Thermal magnetization of the spin-½ transverse-field Ising ferromagnet on the kagome lattice at T = 6

The infinite kagome lattice has sites A, B and C in each cell (x,y). The bonds are A–B, A–B(−1,0), A–C, A–C(0,−1), B–C, B–C(1,−1) and their translates, where a bare letter means cell 0. Each site has Pauli matrices X, Y, Z, and H is the sum of −XᵢXⱼ over bonds and −4 Zᵢ over sites. Bound ⟨Z₁⟩, where spin 1 is on A, in any equilibrium state at temperature T = 6 that has all of H's symmetries.

Bounds are rounded outwards (lower ones down, upper ones up), unless marked "about". Gaps come from the printed numbers.

In equilibrium no local operator a can lower the free energy, which gives the energy–entropy balance ⟨a†[H,a]⟩/T ≥ ⟨a†a⟩ ln(⟨a†a⟩/⟨aa†⟩). The right side is convex, and so at least its tangent (1 + t)⟨a†a⟩ − c⟨aa†⟩ whenever c ≥ eᵗ.

Number the nearby sites 2 = B, 3 = B(−1,0), 4 = C, 5 = C(0,−1), 6 = A(1,0), 7 = C(1,−1). Then [H, X₁] = −8iY₁ and [H, Z₁] = 2iY₁X₂ + 2iY₁X₃ + 2iY₁X₄ + 2iY₁X₅, and so on. Symmetry, with complex conjugation, reduces the averages needed below to m₁ = ⟨Z₁⟩, m₂ = ⟨X₁X₂⟩, m₃ = ⟨Y₁Y₂⟩, m₄ = ⟨Z₁Z₂⟩, m₅ = ⟨X₂X₃⟩, m₆ = ⟨X₂X₅⟩, m₇ = ⟨Z₁X₂X₃⟩, m₈ = ⟨X₁X₂Z₄⟩ and m₉ = ⟨Z₁X₂X₅⟩. Each inequality is scaled to whole numbers.

For a lower bound:
a = X₁X₂ + Y₁Y₂ + Z₁Z₂ has ⟨a†a⟩ = 3 − 2m₂ − 2m₃ − 2m₄, ⟨aa†⟩ = 3 − 2m₂ − 2m₃ − 2m₄ and ⟨a†[H,a]⟩ = 16m₂ − 8m₅ − 8m₆, and with t = 0, c = 1 gives 2m₂ − m₅ − m₆ ≥ 0.
a = Z₂ + iX₁Y₂ − iY₁X₂ − Z₁ has ⟨a†a⟩ = 4 + 4m₂ + 4m₃ − 4m₄, ⟨aa†⟩ = 4 − 4m₂ − 4m₃ − 4m₄ and ⟨a†[H,a]⟩ = 8 + 40m₂ + 8m₃ − 8m₄ + 8m₅ + 8m₆, and with t = 1, c = 11/4 gives 13 − 37m₂ − 53m₃ − 13m₄ + 4m₅ + 4m₆ ≥ 0.
a = X₂ + iY₂ − X₁ − iY₁ has ⟨a†a⟩ = 4 − 4m₁ − 2m₂ − 2m₃, ⟨aa†⟩ = 4 + 4m₁ − 2m₂ − 2m₃ and ⟨a†[H,a]⟩ = −32 + 28m₁ + 32m₂ + 16m₃ + 4m₄ − 4m₇ − 4m₈ − 4m₉, and with t = −1, c = 3/8 gives −46 + 74m₁ + 55m₂ + 23m₃ + 8m₄ − 8m₇ − 8m₈ − 8m₉ ≥ 0.
a = X₂ + iY₂ + Z₁X₂ + iZ₁Y₂ has ⟨a†a⟩ = 4 − 4m₄, ⟨aa†⟩ = 4 + 8m₁ + 4m₄ and ⟨a†[H,a]⟩ = −32 + 28m₂ + 4m₃ + 32m₄, and with t = −1, c = 3/8 gives −23 + 18m₁ + 28m₂ + 4m₃ + 41m₄ ≥ 0.
Stationarity, ⟨[H, X₁Y₂]⟩ = 0, gives m₁ − 4m₂ + 4m₃ + m₇ + m₈ + m₉ = 0.
Added with weights 28, 7, 7, 1, 52, these make −254 + 588m₁ + 2m₂ + 2m₃ + 6m₄ − 4m₇ − 4m₈ − 4m₉ ≥ 0. As no m exceeds 1 in size, m₁ ≥ 58/147, about 0.395.

For an upper bound:
a = X₂ − iY₂ has ⟨a†a⟩ = 2 + 2m₁, ⟨aa†⟩ = 2 − 2m₁ and ⟨a†[H,a]⟩ = 16 + 16m₁ + 8m₂, and with t = 3/2, c = 9/2 gives 10 − 17m₁ + 2m₂ ≥ 0.
As no m exceeds 1 in size, m₁ ≤ 12/17, about 0.706.

Imposing this for every a on k connected sites, at 12 equally spaced t up to ±1.375, with stationarity and positive density matrices on k + 1 sites, is a semidefinite program. Gaps are relative to the last interval's midpoint, 0.555.
k | shapes of k sites | unknown averages | m₁ ≥ | m₁ ≤ | gap | time
1 | 1 | 4 | 0.319 | 0.674 | 64% | 0.1 s
2 | 1 | 23 | 0.489 | 0.601 | 20% | 0.2 s
3 | 3 | 139 | 0.517 | 0.593 | 14% | 4 s

At k = 3, the range is [−0.983, 0.974] without the balance inequalities, [0.517, 0.973] with only the negative t, [0.362, 0.593] with only the positive t, and [0.508, 0.614] with four t up to ±1.125. Leaving out stationarity gives [0.499, 0.596]. At other temperatures, with the t spaced to suit, it is [0.161, 0.168] at T = 24, [0.306, 0.329] at T = 12, [0.704, 0.861] at T = 3 and [0.809, 0.965] at T = 3/2.